The Lipkin–Meshkov–Glick model with 8 fermions: bounds from sums of squares

Eight fermions occupy two 8-fold levels a distance 4 apart, in the multiplet of largest quasi-spin. They have the pair-scattering term −(S₊² + S₋²)/2, an exchange term 2 (S_x² + S_y²) and a one-body mixing −0.4 S_x. On the 9 states of S = 4, with [S_x, S_y] = iS_z,
H = S_x² + 3 S_y² − 0.4 S_x + 4 S_z.
Bound the lowest eigenvalue E.

Bounds are rounded outwards (lower ones down, upper ones up). Gaps and percentages come from the printed numbers, unless stated otherwise.

A coherent state along the unit vector n has ⟨S_x²⟩ = 14 n_x² + 2, so ⟨H⟩ = 14 n_x² + 42 n_y² − 1.6 n_x + 16 n_z + 8. At n = (0.04, 0, −√0.9984), E ≤ −8.028. At the unrounded minimum the curvatures of ⟨H⟩/S are 10.993 and 25.003, so harmonic fluctuations would lower its −8.0291 by (√25.003 − √10.993)²/4, to −8.7387 (uncertified). With m the projection on the unrounded best n, the states m = 3 and 2 lie 18.0 and 32.0 above m = 4, and |⟨4|H|2⟩| ≈ 5.29. Mixing m ≥ 2 gives E ≤ −8.8825 and m ≥ 0 gives E ≤ −8.9319.

Berezin–Lieb. H is an integral over coherent-state projectors, which resolve the identity, of a function found by S_x → 5 n_x and S_x² → 5·5.5 n_x² − 2.5. So E is at least that function's minimum on the sphere. The function is 27.5 n_x² + 82.5 n_y² − 2 n_x + 20 n_z − 10. Adding 9.9 (n² − 1) and completing squares, E ≥ −10 − 9.9 − 1²/37.4 − 10²/9.9 ≥ −30.028.

Real squares. Adding 0.45 times the Casimir S_x² + S_y² + S_z² = 20 gives H + 9 = 1.45 S_x² + 3.45 S_y² + 0.45 S_z² − 0.4 S_x + 4 S_z. Completing each square, E ≥ −9 − 0.2²/1.45 − 2²/0.45 ≥ −17.917. Equality would need the sharp values S_x ≈ 0.138, S_y = 0 and S_z ≈ −4.44, against ΔS_x ΔS_y ≥ |⟨S_z⟩|/2 ≈ 2.22.

Complex squares are positive too, and bring in the commutators:
A = 1.251 S_x − 2.016 iS_y − 0.1915, A†A = 1.565001 S_x² + 4.064256 S_y² − 0.479133 S_x + 2.522016 S_z + 0.03667225,
B = 0.251 S_z − 0.017 iS_y + 0.992, B†B = 0.000289 S_y² + 0.063001 S_z² − 0.004267 S_x + 0.497984 S_z + 0.984064.
With 0.251 times the Casimir,
H + 5.02 = 1.251 S_x² + 3.251 S_y² + 0.251 S_z² − 0.4 S_x + 4 S_z = A†A/1.251 + B†B/0.251 + r S_y² − 0.1915²/1.251 − 0.992²/0.251,
where r = 3.251 − 2.016²/1.251 − 0.017²/0.251 ≈ 0.0010 > 0. So E ≥ −5.02 − 0.1915²/1.251 − 0.992²/0.251 ≥ −8.970.

Diagonalization gives E ≤ −8.934053, which is about 0.905 below the best coherent state's −8.0291. Gaps are shares of that 0.905. The ground state's unrounded moments give ⟨A†A/1.251⟩ ≈ 0.0018, ⟨B†B/0.251⟩ ≈ 0.033 and ⟨r S_y²⟩ ≈ 0.0013. The harmonic estimate is too high by 22%. The best sums of squares of polynomials of degree d in the spin give these bounds, beside the (uncertified) moments of their dual solutions. Each row has its own certificate, which isn't printed, so d = 1 can beat the rounded squares above.
d | operators | E ≥ | gap | ⟨S_x²⟩ | ⟨S_y²⟩ | ⟨S_z²⟩ | ⟨S_x⟩ | ⟨S_z⟩ | time
1 | 4 | −8.968593 | 3.8% | 3.20 | 1.22 | 15.57 | 0.15 | −3.95 | 30 ms
2 | 9 | −8.934356 | 0.033% | 3.13 | 1.24 | 15.62 | 0.15 | −3.94 | 70 ms
3 | 16 | −8.934056 | 0.00033% | 3.13 | 1.25 | 15.62 | 0.15 | −3.94 | 0.2 s
exact | – | −8.934054 | – | 3.13 | 1.25 | 15.62 | 0.15 | −3.94 | –

For other spins, with the linear terms multiplied by S/4, the energy, that scale and each method's gap are below. The row S = 4 uses the figures above, and the others unrounded ones.
S | E ≤ | scale | Berezin–Lieb | real squares | d = 1 | d = 2
2 | −0.517 | 0.509 | 2256% | 862% | 2.4% | 0.24%
4 | −8.934 | 0.905 | 2331% | 993% | 3.8% | 0.033%
8 | −49.844 | 1.73 | 2322% | 1047% | 2.4% | ≤0.01%
16 | −227.838 | 3.40 | 2310% | 1072% | 1.3% | ≤0.01%